A sum of squares for a compass model on a star with six arms

Each site has a spin ½ with Pauli matrices X, Y, Z, and a string is a product of these. Enclose the lowest eigenvalue E₀ of
  H = −2Y₁Y₂ − 4Z₁Z₃ − 2Z₁Z₄ − Y₁Y₅ − 2X₁X₆ − 2X₁X₇

Bounds are rounded outwards (lower ones down, upper ones up). Percentages come from the rounded numbers as printed.

Giving each term its own lowest eigenvalue, E₀ ≥ −13. The aim is to write the energy as a constant plus squares A†A, whose means cannot be negative. H is unchanged by the site permutation (6 7). Average the ground state over the group that this generates, and write ≃ between operators that then have equal means. Then H ≃ −2Y₁Y₂ − 4Z₁Z₃ − 2Z₁Z₄ − Y₁Y₅ − 4X₁X₆. In A†A, two strings with real coefficients leave a cross term only if they commute, and a relative factor i reverses that. Take
  A₁ = 8Z₁ − 4Z₃ − 2Z₄ + 2iX₁Y₂ + iX₁Y₅ − 4iY₁X₇
    A₁†A₁ = 105 − 64Z₁Z₃ − 32Z₁Z₄ − 32Y₁Y₂ − 16Y₁Y₅ − 64X₁X₇ + 16Z₃Z₄ + 4Y₂Y₅ ≃ 105 − 64Z₁Z₃ − 32Z₁Z₄ − 32Y₁Y₂ − 16Y₁Y₅ − 64X₁X₆ + 16Z₃Z₄ + 4Y₂Y₅
Let W = A₁†A₁, and compare it with the energy term by term:
operator | coefficient in W | in 16H
Y₁Y₂ | −32 | −32
Z₁Z₃ | −64 | −64
Z₁Z₄ | −32 | −32
Y₁Y₅ | −16 | −16
X₁X₆ | −64 | −64
Z₃Z₄ | 16 | 0
Y₂Y₅ | 4 | 0
1 | 105 | 0
So 16H ≃ W − 105 − 16Z₃Z₄ − 4Y₂Y₅. As ⟨W⟩ ≥ 0 and no string's mean exceeds 1 in size, E₀ ≥ (−105 − 16 − 4)/16 = −125/16 = −7.8125.

For an upper bound, take these blocks side by side (unnormalized, with Z = 1 on ↑):
  4|↑↑⟩ + (1 − i)|↓↑⟩ on sites 1 and 3, with ⟨X₁⟩ = 4/9, ⟨Y₁⟩ = −4/9, ⟨Z₁⟩ = ⟨Z₁Z₃⟩ = 7/9
  |↑⟩ − i|↓⟩ on site 2, with ⟨Y₂⟩ = −1
  |↑⟩ on site 4, with ⟨Z₄⟩ = 1
  |↑⟩ − i|↓⟩ on site 5, with ⟨Y₅⟩ = −1
  |↑⟩ + |↓⟩ on site 6, with ⟨X₆⟩ = 1
  |↑⟩ + |↓⟩ on site 7, with ⟨X₇⟩ = 1
A term's mean is the product of its parts' means in the blocks. This gives ⟨H⟩ = −2·(−4/9)·(−1) − 4·(7/9) − 2·(7/9) − (−4/9)·(−1) − 2·(4/9) − 2·(4/9) = −70/9 ≤ −7.7777.

Hence −7.8125 ≤ E₀ ≤ −7.7777, a gap of 0.45% of the trial energy's depth below the spectrum's mean (at 0). Numerically (uncertified) E₀ ≈ −7.8102, so the upper bound has 93% of the slack.